A moment bootstrap for the Hubbard model of poly(azomethine)

An infinite chain of CHN units is modelled by one π orbital on each of the sites A (carbon); B (imine nitrogen). Each cell's bonds, with the far end's cell offset in brackets, are of two types:
  α: A–B, with t = 2.6
  β: B–A(1), with t = 2.2
Each site has two bonds.

  H = −Σ_bonds t T_ij + Σ_sites [(U/2) q_i² + ε q_i],

with T_ij = Σ_σ (c†_iσ c_jσ + h.c.) and q_i = n_i − 1. Here U = 6; ε = 0 on A; ε = −1.2 on B. Energies are in eV. There is n = 1 electron per site, and e is the ground-state energy per site. Which families of operators raise the lower bound on e most?

Bounds on e are rounded outwards (lower ones down, upper ones up). Gaps and percentages come from the rounded bounds.

For any operators O_a, the matrix ⟨O_a† O_b⟩ is positive semidefinite. The expectation values (moments) of a ground state averaged over the symmetries of H obey this. So the least energy of all symmetric moments that do, and that have the given density, is a lower bound, which a sum of squares certifies. Sites are named by position, so B1 is site B of cell 1. The equations of motion
  [c↑(A1), H] = −2.2 c↑(B0) + 6(n↓(A1) − ½) c↑(A1) − 2.6 c↑(B1),
  [c↑(B0), H] = −2.6 c↑(A0) − 1.2 c↑(B0) + 6(n↓(B0) − ½) c↑(B0) − 2.2 c↑(A1)
suggest which O to try.

Positive density matrices on single bonds, kept throughout, give e ≥ −3.5483. At that optimum the amplitudes g = ⟨c†_i↑ c_j↑⟩ around site A have Σg² = 2 × 0.4766² ≈ 0.454, above Pauli's limit ⟨n↑⟩(1 − ⟨n↑⟩) = 0.468 × 0.532 ≈ 0.249. Operators are taken from windows: those of radius 0 to 2, counted in bonds, around the sites B0 A1 hold 2, 4 and 6 sites. Taking as O every c_i and c†_i in the largest window gives −2.8294. That optimum has Σg² = 2 × 0.333² ≈ 0.222. The site is empty, spin up, spin down or doubly occupied with probabilities 0.084, 0.435, 0.435 and 0.046, for which Cauchy–Schwarz allows 0.435(√0.084 + √0.046)² ≈ 0.111, so no state has these moments. Adding b_iσ = (2n_i,−σ − 1)c_iσ gives −2.0981. With windows of radius 0, 1 and 2 this bound is −3.5483, −2.2422 and −2.0981.

Upper bounds come from trial states. Uncorrelated sites, filled at random so as to minimize just the on-site terms, have energy 0. A Hartree–Fock state (local spins up to 0.23, hardly any net spin) gives e ≤ −1.6727. Matrix-product states of bond dimension 16, 40 and 100 give e ≤ −1.8976, −1.9007 and −1.9008. A gap is the distance from a lower bound to −1.9008, relative to the energy 1.9008 gained over the uncorrelated sites.

Each round now tries every remaining family and keeps the best. One-site operators fill the window of radius 2, and the others that of radius 1, which has 3 bonds. Here a pair i, j is a bond; a triple i, j, k is any three connected sites; l is two bonds from i; ñ_i = n_i − 1; S is the spin. Adjoints and all spin components are included. The 3-site ρ is the density matrix of the sites A0 B0 A1 and B0 A1 B1. A ground state also has ⟨[H, O]⟩ = 0, which is tried for number-conserving O of low degree whose equation needs no new moments. Each entry is the rise of the rounded lower bound, in percent of the distance 0.1973 from −2.0981 to the upper bound, and 0 stands for anything under 0.05.
family | new moments at first | round 1 | round 2 | round 3 | round 4 | round 5 | round 6
{n_i, n_i², S_i, c†_i c_j} | 75 | 0 | 0 | 0 | 0.1 | 0.1 | 0
{c_i c_i, c_i c_j} | 23 | 0 | 0 | 0 | 0 | 0.1 | 0
ñ_i c_j | 52 | 6.5 | 0.9 | 0.6 | 0.3 | 1.1 | 0.8
S_i c_j | 56 | 20.5 | kept | kept | kept | kept | kept
c†_i c_j c_j | 50 | 3.0 | 1.2 | 0.8 | 0.4 | 0.7 | 1.0
S_i S_j | 7 | 0 | 0 | 0 | 0 | 0 | 0
ñ_i ñ_j | 5 | 0 | 0 | 0 | 0 | 0 | 0
S_i b_j | 56 | 14.6 | 9.3 | kept | kept | kept | kept
c†_i c_j c_k | 121 | 7.1 | 4.6 | 3.2 | 2.6 | kept | kept
ñ_i ñ_j c_k | 128 | 0 | 0 | 0 | 0 | 0.3 | 0.1
S_i c_l | 46 | 4.0 | 7.0 | 8.4 | kept | kept | kept
S_i S_l | 7 | 0 | 0 | 0 | 0 | 0 | 0
3-site ρ | 148 | 9.9 | 1.7 | 1.8 | 2.4 | 1.3 | kept
⟨[H, O]⟩ = 0 | 0 | 0 | 0.2 | 0.4 | 0.1 | 0.2 | 0.1
Most of what 3-site ρ offered in round 1 is also supplied by S_i c_j. Most of what ñ_i c_j offered in round 1 is also supplied by S_i c_j.

In the ladder each row adds to those above it. The last columns are some uncertified means at one optimum. Sums and limits use their unrounded values.
added | moments | largest matrix | seconds for this solve alone | lower bound | gap | q_i² on A | q_i² on B | T_ij on α | T_ij on β | S_i·S_j on β | Σg² | its Cauchy–Schwarz limit
bonds only | 24 | 4 | <0.1 | −3.5483 | 87% | 0.355 | 0.355 | 1.906 | 1.906 | −0.484 | 0.454 | 0.227
c_i | 31 | 6 | <0.1 | −2.8294 | 49% | 0.130 | 0.130 | 1.332 | 1.332 | −0.652 | 0.222 | 0.111
b_i | 52 | 12 | <0.1 | −2.0981 | 10% | 0.282 | 0.282 | 1.338 | 1.058 | −0.384 | 0.182 | 0.200
S_i c_j | 108 | 18 | 0.1 | −2.0577 | 8.3% | 0.306 | 0.306 | 1.360 | 1.060 | −0.238 | 0.186 | 0.209
S_i b_j | 170 | 24 | 0.2 | −2.0394 | 7.3% | 0.316 | 0.316 | 1.357 | 1.072 | −0.226 | 0.187 | 0.213
S_i c_l | 223 | 28 | 0.2 | −2.0229 | 6.4% | 0.319 | 0.319 | 1.377 | 1.042 | −0.212 | 0.186 | 0.214
c†_i c_j c_k | 378 | 40 | 0.6 | −2.0178 | 6.2% | 0.321 | 0.321 | 1.382 | 1.036 | −0.203 | 0.187 | 0.215
3-site ρ | 420 | 40 | 0.8 | −2.0153 | 6.0% | 0.323 | 0.323 | 1.389 | 1.031 | −0.198 | 0.187 | 0.216
c†_i c_j c_j | 469 | 46 | 0.9 | −2.0134 | 5.9% | 0.324 | 0.324 | 1.388 | 1.033 | −0.197 | 0.187 | 0.216
all the others at once | 690 | 58 | 2 | −2.0113 | 5.8% | 0.329 | 0.329 | 1.396 | 1.035 | −0.188 | 0.189 | 0.218
A spin with two neighbours has Σ_j S_i·S_j ≥ −1. In the row 'b_i', site A holds a spin with probability 0.718, which allows −0.718, yet the sum is −0.830. The later rows respect this to 0.01 at that site.

From the bound −2.0134 after round 6, leaving out c_i costs 0.1446; b_i costs 0.0172; S_i c_l costs 0.0102; S_i b_j costs 0.0081; S_i c_j costs 0.0081; 3-site ρ costs 0.0030; c†_i c_j c_k costs 0.0024; c†_i c_j c_j costs 0.0019.

The gap 0.1105 of the best bound splits among the terms of H by the difference of their uncertified means:
term | coefficient per site | mean in the bound | in the best trial state | part of the gap
q_i² on A | 1.5 | 0.3291 | 0.3149 | −0.021
q_i² on B | 1.5 | 0.3291 | 0.3149 | −0.021
q_i on B | −0.6 | 0.0750 | 0.0753 | −0.0002
T_ij on α bonds | −1.3 | 1.3962 | 1.4986 | −0.133
T_ij on β bonds | −1.1 | 1.0350 | 0.7748 | 0.286

Result: −2.0113 ≤ e ≤ −1.9008 eV, a gap of 5.8%. The best mean-field energy found, −1.6727, is too high by 0.2281 to 0.3386.